Bosons with frustrated hopping on the square-kagome lattice at filling 1

Each site of the infinite square-kagome lattice (a square array of squares of A sites, whose facing sides form triangles with a shared tip B) holds any number of bosons, n = b†b. An A site (2/3 of all) has 2 square bonds and 2 tip bonds, and a B site has 4 tip bonds.
H = Σ_square K_ij + ¼ Σ_tip K_ij + Σ u_i, with K_ij = b_i†b_j + h.c. and u = ¾n(n − 1).
Bound e, the lowest energy per site at mean density ⟨n⟩ = 1.

Bounds and percentage ranges are rounded outwards (lower ends down, upper ends up). Gaps and other percentages come from the printed numbers.

Anderson's bound writes H as a sum of overlapping cluster Hamiltonians h, each at least its lowest level. A chemical potential handles the density: replacing u by v = u + n shifts e by 1. Each h conserves N = Σ n, so small N can be diagonalized (levels at or near the minimum are rounded down, to certified floors). For the tail of large N, h is bounded by a sum of one-site floors, since ±K_ij ≤ n_i + n_j.
A square bond has h = K₁₂ + 0.4(v₁ + v₂). On |0, 2⟩, |1, 1⟩, |2, 0⟩ it is [1.4, √2, 0; √2, 0.8, √2; 0, √2, 1.4]. For N = 0…4 the lowest levels are 0, −0.6, −0.922, −0.958, −0.703. For whole n the floor is 0.3n² − 0.9n ≥ 0.6n − 1.8 on each end, so h ≥ 0.6N − 3.6, which is at least −0.6 from N = 5 on.
A tip bond, from A to B, has h = ¼K₁₂ + 0.1v₁ + ¼v₂. On |0, 2⟩, |1, 1⟩, |2, 0⟩ it is [7/8, ¼√2, 0; ¼√2, 0.35, ¼√2; 0, ¼√2, 0.35]. For N = 0…3 the lowest levels are 0, −0.0861, −0.075, 0.038. For whole n the floor is 0.075n² − 0.225n ≥ 0.2n − 0.6 on A and 0.1875n² − 0.1875n ≥ 0.2n − 0.2 on B, so h ≥ 0.2N − 0.8, which is at least 0 from N = 4 on.
So e ≥ −1 + 2/3 × (−0.958) + 4/3 × (−0.0861) ≥ −1.754.

For the star of bonds around an A site, let h be 0.66u + 0.43n at the centre, plus the mean of 0.34u + 0.52n + K over its 2 square neighbours, plus the mean of 0.5u + 0.475n + 0.5K over its 2 tip neighbours. For N = 0…10 the lowest levels are 0, −0.453, −0.74, −0.914, −0.9956, −0.9962, −0.921, −0.771, −0.547, −0.25, 0.121. For whole n the floor is 0.495n² − 1.565n ≥ 0.3n − 1.75 on the centre, 0.1275n² − 0.3675n ≥ 0.3n − 0.855 on each of 2 tips and 0.1875n² − 0.2n ≥ 0.3n − 0.3125 on each of 2 tips, so h ≥ 0.3N − 4.085, which is at least −0.785 from N = 11 on. The stars add up to H with u replaced by u + 0.95n, so e ≥ −0.95 + 2/3 × (−0.9962) ≥ −1.615.

Trial states bound e from above. The best Gutzwiller product of one-site states that was found has probabilities P(0), P(1), … ≈ 0.127, 0.410, 0.339, 0.107, 0.016, 0.001, <0.001, … with |⟨b⟩| = 1.18 on A, and 0.960, 0.040, <0.001, … with |⟨b⟩| = 0.20 on B; its phases are optimized over a 6-site cell. From its unrounded amplitudes, on-site energy 0.7709 and hopping −1.8548 give e ≤ −1.083. Products of clusters of 2 and 1 sites, holding 1/2 of the square bonds, give −1.104. Those of 3 sites, holding 1/2 of the square bonds and 1/2 of the tip bonds, give −1.104. Those of 4 and 1 sites, holding all the square bonds, give −1.194.

In the table, a cluster's bonds first have equal weights within a class, each with its share of its ends. Then each u, n and bond gets its own weight. The chemical potential is optimized for every entry. Sectors up to the listed N (lower for a row's smaller clusters) are certified one by one. A star's rim is the bonds among its tips. An asterisk means that the tail's floor is reached, so a higher N could do better. Gaps from the reweighted bounds to −1.194 are relative to T = 1.91, the size of the hopping energy in the cluster product.
clusters | sites | N ≤ | states in the largest sector | e ≥ (equal) | e ≥ (reweighted) | gap | seconds
bonds | 2, 2 | 24 | 25 | −1.754 | −1.717* | 27% | 0.5
pairs of adjacent bonds of one class | 3, 3, 3 | 12 | 91 | −1.689 | −1.653 | 24% | 2
triangles | 3 | 8 | 45 | −1.310 | −1.310 | 6.1% | 0.08
4-rings + tip bonds | 4, 2 | 21 | 2024 | −1.671 | −1.645* | 24% | 13
stars | 5, 5 | 13 | 2380 | −1.635 | −1.615* | 22% | 24
stars with their rims | 5, 5 | 13 | 2380 | −1.282* | −1.234* | 2.1% | 22

For the stars with their rims, leaving the weights of n, of u or of the bonds unoptimized gives −1.241, −1.266 or −1.265. With all weights free, also making equivalent sites agree on every P(n) up to n = 4 gives −1.231. Thus −1.231 ≤ e ≤ −1.194, and the Gutzwiller bound is too high by 5.8% to 7.8% of T.

With the hopping scaled by s, using reweighted stars with their rims:
s | e ≥ | Gutzwiller e ≤ | its largest |⟨b⟩|
1/4 | −0.138 (limited by the tail) | −0.067 | 0.80
1/2 | −0.426 (limited by the tail) | −0.327 | 0.93
3/4 | −0.776 | −0.660 | 1.06
5/4 | −1.726 (limited by the tail) | −1.557 | 1.20
3/2 | −2.223 (limited by the tail) | −2.037 | 1.20
2 | −3.222 (limited by the tail) | −3.008 | 1.21
As e is concave in s, the true hopping energy at s = 1 is at least (−3.222 + 1.194)/1 = −2.028 and at most (−1.194 + 0.776)/0.25 = −1.672.